Interstitial ordering on the pyrochlore lattice, with V₁, V₂, V₃′ and W

The infinite pyrochlore lattice has sites (0,0,0), (1,1,0), (1,0,1), (0,1,1), repeated with periods (2,2,0), (2,0,2) and (0,2,2), with metric R² = x² + y² + z². Each site has an occupation n = 0 or 1, and H = Σ V nᵢnⱼ + Σ W nᵢnⱼnₖ, counting each pair once, with couplings labelled by symmetry class. The particles model guest atoms in the octahedral sites of a spinel framework, ignoring any lower symmetry of the host. W acts on every image of the straight row (0,0,0), (1,1,0), (2,2,0) (3 per site).

class | R² | example | pairs per site
1 | 2 | (0,0,0) to (1,1,0) | 3
2 | 6 | (0,0,0) to (2,−1,1) | 6
3′ | 8 | (0,0,0) to (2,2,0), a site at its midpoint | 3

Bound the least energy per site E₀ at each filling θ from 0 to 1, for (V₁, V₂, V₃′, W) = (−20, 4, 7, 3), (5, 2, −1, 1) and (10, −3, 1, 1).

With spatial averages θ = ⟨n⟩, P = ⟨nᵢnⱼ⟩ and T = ⟨nᵢnⱼnₖ⟩, the energy per site is E = 3V₁P₁ + 6V₂P₂ + 3V₃′P₃′ + 3WT. An inequality that holds in every state of a small cluster can be averaged over all the cluster's symmetry images. That makes it a linear constraint on these moments in any configuration, periodic or not. Below, a, b, c, … are the values on a cluster's sites, in order, and brackets give the classes of their pairs. Coexisting domains of two structures attain the chord between their points (θ, E). Kanamori's method proves a chord to be E₀ by writing E minus the chord as a sum of nonnegative terms.

For (−20, 4, 7, 3), E = −60P₁ + 24P₂ + 21P₃′ + 9T. A search of periodic cells suggests these structures, with moments (θ, P₁, P₂, P₃′, T):
I: the empty lattice; (0, 0, 0, 0, 0); E = 0
II: particles only at (0,0,0), (1,1,0), (1,0,1), (0,1,1), with periods (4,0,0), (0,4,0), (0,0,4) (16-site cell); (1/4, 1/8, 0, 0, 0); E = −15/2
III: particles only where y ≡ 0, 1 mod 4 (8-site cell); (1/2, 1/3, 1/6, 1/6, 1/6); E = −11
IV: vacancies only at (0,0,0), (1,1,0), (1,0,1), (0,1,1), with periods (4,0,0), (0,4,0), (0,0,4) (16-site cell); (3/4, 5/8, 1/2, 1/2, 1/2); E = −21/2
V: the full lattice; (1, 1, 1, 1, 1); E = −6

On the straight row a (0,0,0), b (1,1,0), c (2,2,0) [ab, bc in class 1; ac in 3′], the integer N = a−b+c has ⟨N⟩ = θ and ⟨N²⟩ = 3θ − 4P₁ + 2P₃′, so N(N−1) ≥ 0 gives L₁ = θ − 2P₁ + P₃′ ≥ 0.
On the straight row a (0,0,0), b (1,1,0), c (2,2,0) [ab, bc in class 1; abc in T], L₂ = ⟨b(1−a)(1−c)⟩ = θ − 2P₁ + T ≥ 0.
Chord I–II is exact, as E + 30θ = 21L₁ + 9L₂ + 24P₂ ≥ 0.
On a (2,1,−1), b (1,2,−1), c (0,0,0), d (1,1,0), e (2,2,0), f (1,0,1), g (0,1,1) [ab, ad, ae, bd, be, cd, cf, cg, de, df, dg, fg in 1; ac, af, bc, bg, ef, eg in 2; ag, bf, ce in 3′], N = a+b+c−2d+e+f+g has ⟨N⟩ = 4θ and ⟨N²⟩ = 10θ − 12P₁ + 12P₂ + 6P₃′, so (N−1)(N−2) ≥ 0 gives L₃ = 1 − θ − 6P₁ + 6P₂ + 3P₃′ ≥ 0.
Chord II–III is exact, as E − (−14θ − 4) = 9L₁ + 9L₂ + 4L₃ ≥ 0.
On the sites of L₃, N = a+b+c−2d+e+f+g has ⟨N⟩ = 4θ and ⟨N²⟩ = 10θ − 12P₁ + 12P₂ + 6P₃′, so (N−2)(N−3) ≥ 0 gives L₄ = 3 − 5θ − 6P₁ + 6P₂ + 3P₃′ ≥ 0.
Chord III–IV is exact, as E − (2θ − 12) = 9L₁ + 9L₂ + 4L₄ ≥ 0.
On (0,0,0), (2,−1,1) [in class 2], L₅ = ⟨(1−a)(1−b)⟩ = 1 − 2θ + P₂ ≥ 0.
Chord IV–V is exact, as E − (18θ − 24) = 21L₁ + 9L₂ + 24L₅ ≥ 0.

So at chemical potential μ the ground state has θ = 1/4 for −30 < μ < −14, θ = 1/2 for −14 < μ < 2 and θ = 3/4 for 2 < μ < 18. A linear program at fixed θ also bounds E₀, starting from the range that the one-site moment leaves each term alone (Fréchet's inequalities). The table gives its bound at the θ of II, III and IV as larger clusters are admitted, and the worst gap there, relative to the 67/8 by which III beats a random arrangement with the same θ, which has E = −21/8.

θ | 1/4 | 1/2 | 3/4 | gap
each term alone (Fréchet) | −15 | −30 | −81/4 | 227%
plus L on ≤ 3 sites | −15/2 | −15 | −21/2 | 48%
plus L on ≤ 7 sites | −15/2 | −11 | −21/2 | 0

For (5, 2, −1, 1), E = 15P₁ + 12P₂ − 3P₃′ + 3T. The candidates are:
I: θ = 0, E = 0
VI: particles only where x + y + z ≡ 0 mod 4 (4-site cell); (1/4, 0, 0, 1/4, 0); E = −3/4
VII: particles only where z ≡ 0 mod 2 (4-site cell); (1/2, 1/6, 1/6, 1/2, 1/6); E = 7/2
VIII: vacancies only where x − y + z ≡ 2 mod 4 (4-site cell); (3/4, 1/2, 1/2, 3/4, 1/2); E = 51/4
V: θ = 1, E = 27

On (0,0,0), (1,1,0), (2,2,0) [ab, bc in 1; ac in 3′; abc in T], ⟨a(1−b)(1−c) + c(1−a)(1−b)⟩ = 2θ − 2P₁ − 2P₃′ + 2T, so L₆ = θ − P₁ − P₃′ + T ≥ 0.
Chord I–VI is exact, as E + 3θ = 3L₆ + 18P₁ + 12P₂ ≥ 0.
On the tetrahedron a (−1,−1,0), b (0,0,0), c (1,0,1), d (0,1,1) [ab, bc, bd, cd in 1; ac, ad in 2], N = a+b+c+d has ⟨N⟩ = 4θ and ⟨N²⟩ = 4θ + 8P₁ + 4P₂, so (N−1)(N−2) ≥ 0 gives L₇ = 1 − 4θ + 4P₁ + 2P₂ ≥ 0.
On a (3,0,−1), b (0,0,0), c (1,1,0), d (2,2,0), e (2,−1,1), add these lines, whose means follow the arrows:
  −(a + c + e) → −3θ
  ac + ad + ae + be + ce → 5P₂
  −bd → −P₃′
  bcd → T
Over 2⁵ states the least sum is −1, so L₈ = 1 − 3θ + 5P₂ − P₃′ + T ≥ 0.
Chord VI–VII is exact, as E − (17θ − 5) = (7/3)L₆ + (13/3)L₇ + (2/3)L₈ ≥ 0.
On the sites of L₇, N = a+b+c+d has ⟨N⟩ = 4θ and ⟨N²⟩ = 4θ + 8P₁ + 4P₂, so (N−2)(N−3) ≥ 0 gives L₉ = 3 − 8θ + 4P₁ + 2P₂ ≥ 0.
On a (2,1,−1), b (1,2,−1), c (0,0,0), d (1,1,0), e (2,2,0), f (1,0,1), g (0,1,1), k (3,2,1), l (2,0,2), add:
  −(b + c + k + l) − 4(a + e + f + g) − 8d → −28θ
  2(ad + de + df + dg) + ae + bd + cd + fg − (be + cf + ek + fl) → 8P₁
  2ef + ac + af + ak + bc + bg + dk + dl + eg + gl + kl → 12P₂
  −2(bk + cl) → −4P₃′
  2(bek + cfl) → 4T
Over 2⁹ states the least sum is −12, so L₁₀ = 3 − 7θ + 2P₁ + 3P₂ − P₃′ + T ≥ 0.
Chord VII–VIII is exact, as E − (37θ − 15) = L₆ + 3L₉ + 2L₁₀ ≥ 0.
On (0,0,0), (1,1,0) [in class 1], L₁₁ = ⟨(1−a)(1−b)⟩ = 1 − 2θ + P₁ ≥ 0.
Chord VIII–V is exact, as E − (57θ − 30) = 12L₅ + 3L₆ + 18L₁₁ ≥ 0.
So θ = 1/4 for −3 < μ < 17, θ = 1/2 for 17 < μ < 37 and θ = 3/4 for 37 < μ < 57. At θ = 1/2 the linear program's bound, with Fréchet's inequalities always kept, drops from 7/2 to 27/8 without L₆. No other single L matters there.

For (10, −3, 1, 1), E = 30P₁ − 18P₂ + 3P₃′ + 3T. The candidates are:
I: θ = 0, E = 0
IX: particles only at (0,0,0), (2,3,1), (3,1,2), (1,2,3), with periods (4,0,0), (0,4,0), (0,0,4) (16-site cell); (1/4, 0, 1/8, 0, 0); E = −9/4
X: particles only where 2x + y ≡ 0, 1 mod 4 (8-site cell); (1/2, 1/6, 1/3, 1/6, 0); E = −1/2
XI: vacancies only at (0,0,0), (3,2,1), (1,3,2), (2,1,3), with periods (4,0,0), (0,4,0), (0,0,4) (16-site cell); (3/4, 1/2, 5/8, 1/2, 1/4); E = 6
V: θ = 1, E = 18

On a (1,2,−1), b (0,0,0), c (1,1,0), d (2,2,0), e (3,3,0), f (1,0,1), g (0,1,1), k (3,2,1), l (2,3,1), m (1,−1,2), o (2,0,2), p (3,1,2), r (4,2,2), s (3,0,3), t (2,1,3), add:
  4(a + m + r) + c + d + f + k + o + p → 18θ
  2(bg + el + st) + cg + dl + fg + kl + ot + pt → 12P₁
  −(ck + cl + co + df + dg + dp + fp + ft + go + ko + kt + lp) − 2(ab + ae + ag + al + bm + er + gm + lr + ms + mt + rs + rt) → −36P₂
  bd + bo + ce + ep + fs + ks → 6P₃′
  bl + bt + eg + et + gs + ls − (bk + bp + cs + ds + ef + eo) → 0, in a further class 5, with R² = 14
Over 2¹⁵ states the least sum is 0, so L₁₂ = 3θ + 2P₁ − 6P₂ + P₃′ ≥ 0.
Chord I–IX is exact, as E + 9θ = 3L₁₂ + 24P₁ + 3T ≥ 0.
On the regular tetrahedron a (0,0,0), b (1,1,0), c (1,0,1), d (0,1,1) [all pairs in class 1], N = a+b+c+d has ⟨N⟩ = 4θ and ⟨N²⟩ = 4θ + 12P₁, so (N−1)(N−2) ≥ 0 gives L₁₃ = 1 − 4θ + 6P₁ ≥ 0.
Chord IX–X is exact, as E − (7θ − 4) = 3L₁₂ + 4L₁₃ + 3T ≥ 0.
On the sites of L₁₃, N = a+b+c+d has ⟨N⟩ = 4θ and ⟨N²⟩ = 4θ + 12P₁, so (N−2)(N−3) ≥ 0 gives L₁₄ = 3 − 8θ + 6P₁ ≥ 0.
On a (2,1,−1), b (1,2,−1), c (0,0,0), d (1,1,0), e (2,2,0), f (1,0,1), g (0,1,1), k (3,2,1), l (2,3,1), m (2,0,2), o (3,1,2), p (0,2,2), r (1,3,2), add:
  4(a + b + d + f + g) − (m + p) − 2e − 4c → 12θ
  2(mo + pr) + ad + bd + de + df + dg + ek + el − (ab + fg + fm + gp) − 2(cf + cg) − 3cd → 0, in class 1
  −(ak + bl + ef + eg + eo + er + kr + lo) − 2(ac + af + bc + bg + fo + gr) − 3(fp + gm) − 4(dm + dp) → −34P₂
  4(cm + cp) + 2(ag + bf + ce) → 14P₃′
  4mp − 2(do + dr) → 0, in a further class 3, with R² = 8
  3(mr + op) + fr + go − (fl + gk) − 3(am + bp) → 0, in a further class 4, with R² = 10
  2(co + cr) + ck + cl − (ap + bm) − 2(ar + bo) → 0, in class 5
  2(adg + bdf) + ael + bek + cfm + cgp → 8T
Over 2¹³ states the least sum is −4, so L₁₅ = 2 + 6θ − 17P₂ + 7P₃′ + 4T ≥ 0.
On the sites of L₁₂, add:
  6(a + m + r) − (c + d + f + k + o + p) − 4(b + e + g + l + s + t) → −12θ
  4(bg + el + st) + 3(cg + dl + fg + kl + ot + pt) + 2(bc + bf + de + ek + os + ps) − (ac + ad + fm + kr + mo + pr) → 36P₁
  −(ck + cl + co + df + dg + dp + fp + ft + go + ko + kt + lp) − 2(ab + ae + ag + al + bm + er + gm + lr + ms + mt + rs + rt) → −36P₂
  bd + bo + ce + ep + fs + ks − (af + ak + cm + dr + mp + or) → 0, in class 3′
  bl + bt + eg + et + gs + ls − (bk + bp + cs + ds + ef + eo) → 0, in class 5
  acf + adk + cfm + dkr + mop + opr → 6T
Over 2¹⁵ states the least sum is −12, so L₁₆ = 2 − 2θ + 6P₁ − 6P₂ + T ≥ 0.
On a (0,0,0), b (1,1,0), c (2,2,0), d (3,3,0), e (1,0,1), f (0,1,1), g (3,2,1), k (2,3,1), l (2,0,2), m (3,1,2), o (0,2,2), p (1,3,2), r (3,0,3), s (2,1,3), t (1,2,3), u (0,3,3), add:
  −8(b + c + e + f + g + k + l + m + o + p + s + t) − 12(a + d + r + u) → −144θ
  4(be + bf + cg + ck + ef + gk + lm + ls + ms + op + ot + pt) + 2(ab + ae + af + bc + cd + dg + dk + el + fo + gm + kp + lr + mr + ou + pu + rs + st + tu) → 84P₁
  −(bg + bk + bl + bo + ce + cf + cm + cp + em + eo + es + fl + fp + ft + gl + gp + gs + km + ko + kt + lt + mt + os + ps) → −24P₂
  4(ac + al + ao + bd + dm + dp + er + fu + gr + ku + rt + su) → 48P₃′
Over 2¹⁶ states the least sum is −60, so L₁₇ = 5 − 12θ + 7P₁ − 2P₂ + 4P₃′ ≥ 0.
Chord X–XI is not proved: E − (26θ − 2241/164) = (6/41)L₁₂ + (401/164)L₁₄ + (9/41)L₁₅ + (87/41)L₁₆ + (27/82)L₁₇ ≥ 0 falls 27/164 short, at moments (99/164, 25/82, 73/164, 1/4, 2/41) for which no structure was found.
Chord XI–V is exact, as E − (48θ − 30) = 3L₂ + 30L₁₁ + 3L₁₂ ≥ 0.
So θ = 1/4 for −9 < μ < 7. This leaves out the structures next to an unproved chord. At θ = 1/2 the linear program's bound drops from −1/2 to −5/8 without L₁₂. No other single L matters there.

The searches whose results were kept took 4 s.